The ground-state spin of spins 1/2 on a tetrakis hexahedron

All 14 sites have spin s = 1/2. H = Σ J Sᵢ·Sⱼ over 36 bonds:
J = 1 on the path 1–2–…–14, 1–4, 1–6, 1–7, 2–4, 2–7, 2–12, 2–13, 3–10, 3–12, 4–6, 4–10, 5–9, 5–10, 6–8, 6–9, 7–13, 7–14, 8–14, 9–11, 9–14, 10–12, 11–14, 12–14
Without diagonalizing, which total spin from 0 to 7 has the least energy E(S)? M is the total Sᶻ.

Bounds are rounded outwards (lower ones down, upper ones up). Differences and the percentage come from the printed bounds.

Lieb–Mattis fails on the loop 1–2–4–1, with its 3 antiferromagnetic bonds. A best collinear state turns 4, 7, 9, 12 down and frustrates 12 bonds, for an energy −9 + 2×3 = −3 and |M| = 3. Others tie with it at |M| = 0, 1 and 2.

S(A) sums the spins on the sites A, and a ⊗ b → c gives the sizes of two spins and of their sum. In a coupled state Sᵢ acts as gᵢS(A) (projection theorem), with g = 1 at first. Joining A to B adds the energy K times the product S(A)·S(B), where K = Σ J gᵢgⱼ over the bonds between them:
  Align S(2,6) to 1: g = 1/2.
  Align S(3,5) to 1: g = 1/2.
  Align S(7,14) to 1: g = 1/2, inner bonds 1×0.25 = 0.25.
  Align S(8,13) to 1: g = 1/2.
  Align S(9,12) to 1: g = 1/2.
  S₁ with S(2,6), 1/2 ⊗ 1 → 1/2: product (0.75 − 0.75 − 2)/2 = −1, K = 2×1×(1/2) = 1, energy −1; g scales by (0.75 − 1)/0.75 = −1/3 and 4/3.
  S(1,2,6) with S₁₀, 1/2 ⊗ 1/2 → 1: product (2 − 0.75 − 0.75)/2 = 0.25, K = 0, energy 0; g scales by 1/2 and 1/2.
  S(7,14) with S(8,13), 1 ⊗ 1 → 0: product (0 − 2 − 2)/2 = −2, K = 4×1×(1/2)×(1/2) = 1, energy −2.
  S(1,2,6,10) with S(3,5), 1 ⊗ 1 → 1: product (2 − 2 − 2)/2 = −1, K = 2×1×(1/3)×(1/2) + 2×1×(1/2)×(1/2) = 5/6, energy −5/6; g scales by 1/2 and 1/2.
  S(9,12) with S₁₁, 1 ⊗ 1/2 → 1/2: product (0.75 − 2 − 0.75)/2 = −1, K = 2×1×(1/2) = 1, energy −1; g scales by (2 − 1)/0.75 = 4/3 and −1/3.
  S₄ with S(9,11,12), 1/2 ⊗ 1/2 → 1: product (2 − 0.75 − 0.75)/2 = 0.25, K = 0, energy 0; g scales by 1/2 and 1/2.
  S(1,2,3,5,6,10) with S(4,9,11,12), 1 ⊗ 1 → 0: product (0 − 2 − 2)/2 = −2, K = 1×(−1/12)×(1/2) + 2×1×(1/6)×(1/2) + 2×1×(1/6)×(1/3) + 3×1×(1/4)×(1/2) + 4×1×(1/4)×(1/3) + 1×(−1/6)×(1/4) = 65/72, energy −65/36.
So min E ≤ 0.25 − 2×1 − 2 − 5/6 − 65/36 = −115/18, with S = 0. A matrix-product state certifies E(0) ≤ −7.3212. Any sector with a lower bound above that is out.

Split H − 4.5M into solvable pieces and their symmetry images, whose minima add up to a lower bound. M′ is a piece's own M:
  0.25 S(1,2,4)² − 0.75M′ is least at spin 1/2: 0.25×0.75 − 0.75×(1/2) = −0.1875 [24 images]
Bonds in several pieces get their full J: 2×0.5 = 1 on 1–2, 2–4 (and bonds equivalent by symmetry). The pieces' fields total 4×0.75 = 3 on 1, 3, 5, 8, 11, 13; 6×0.75 = 4.5 on 2, 4, 6, 7, 9, 10, 12, 14. The field missing on single spins costs at most 6×1.5×(1/2) = 4.5. Subtract the squares' s(s+1) terms, 13.5. The sum is −24×0.1875 − 4.5 − 13.5 = −22.5, so at M = S, E(S) ≥ −22.5 + 4.5S. That reaches −7.3212 at S ≈ 3.37, and excludes S ≥ 4.

A moment bound minimizes ⟨H⟩ requiring only ⟨O†O⟩ ≥ 0 for spin polynomials O of a given degree (at degree 3, scalars and vectors on connected sites), and that S² acts as S(S+1) in the moments used. Optimality adds two facts about a sector's lowest state: ⟨[H, Sᵢ·Sⱼ×Sₖ]⟩ = 0, and ⟨[O, [H, O]]⟩ ≥ 0 for O = Σ c Sᵢ·Sⱼ. Certified bounds on E(S) (costs are for S = 0), with a dash where one wasn't run:
S | multiplets | degree 1 (7 moments, <0.1 s) ≥ | degree 2 (102, 0.2 s) ≥ | + optimality (102, 0.2 s) ≥ | + degree 3 (751, 2 s) ≥ | trial ≤
0 | 429 | −12.3751 | −7.5681 | −7.5160 | −7.3704 | −7.3212
1 | 1001 | −13.4622 | −7.4728 | −7.3906 | −7.1892 | −7.0949
2 | 1001 | −13.3070 | −6.6992 | – | – | –
3 | 637 | −12.3751 | −5.2028 | – | – | –
The spins not listed are already excluded.

Degree 1 removes none; degree 2 removes S = 2 and 3; optimality removes none; degree 3 removes S = 1. E(0) is enclosed to 0.0492 (0.67% of 7.3212). So the ground state has S = 0. The lowest level of another spin lies between −7.1892 + 7.3212 = 0.132 and −7.0949 + 7.3704 = 0.2755 higher. In H − hM, no higher spin crosses before h = 0.132.

Uncertified, symmetrized ⟨Sᵢ·Sⱼ⟩ at S = 0 in the last relaxation (trial state in brackets), for one bond of each symmetry class: −0.28 (−0.29) on 1–2, −0.05 (−0.04) on 2–4.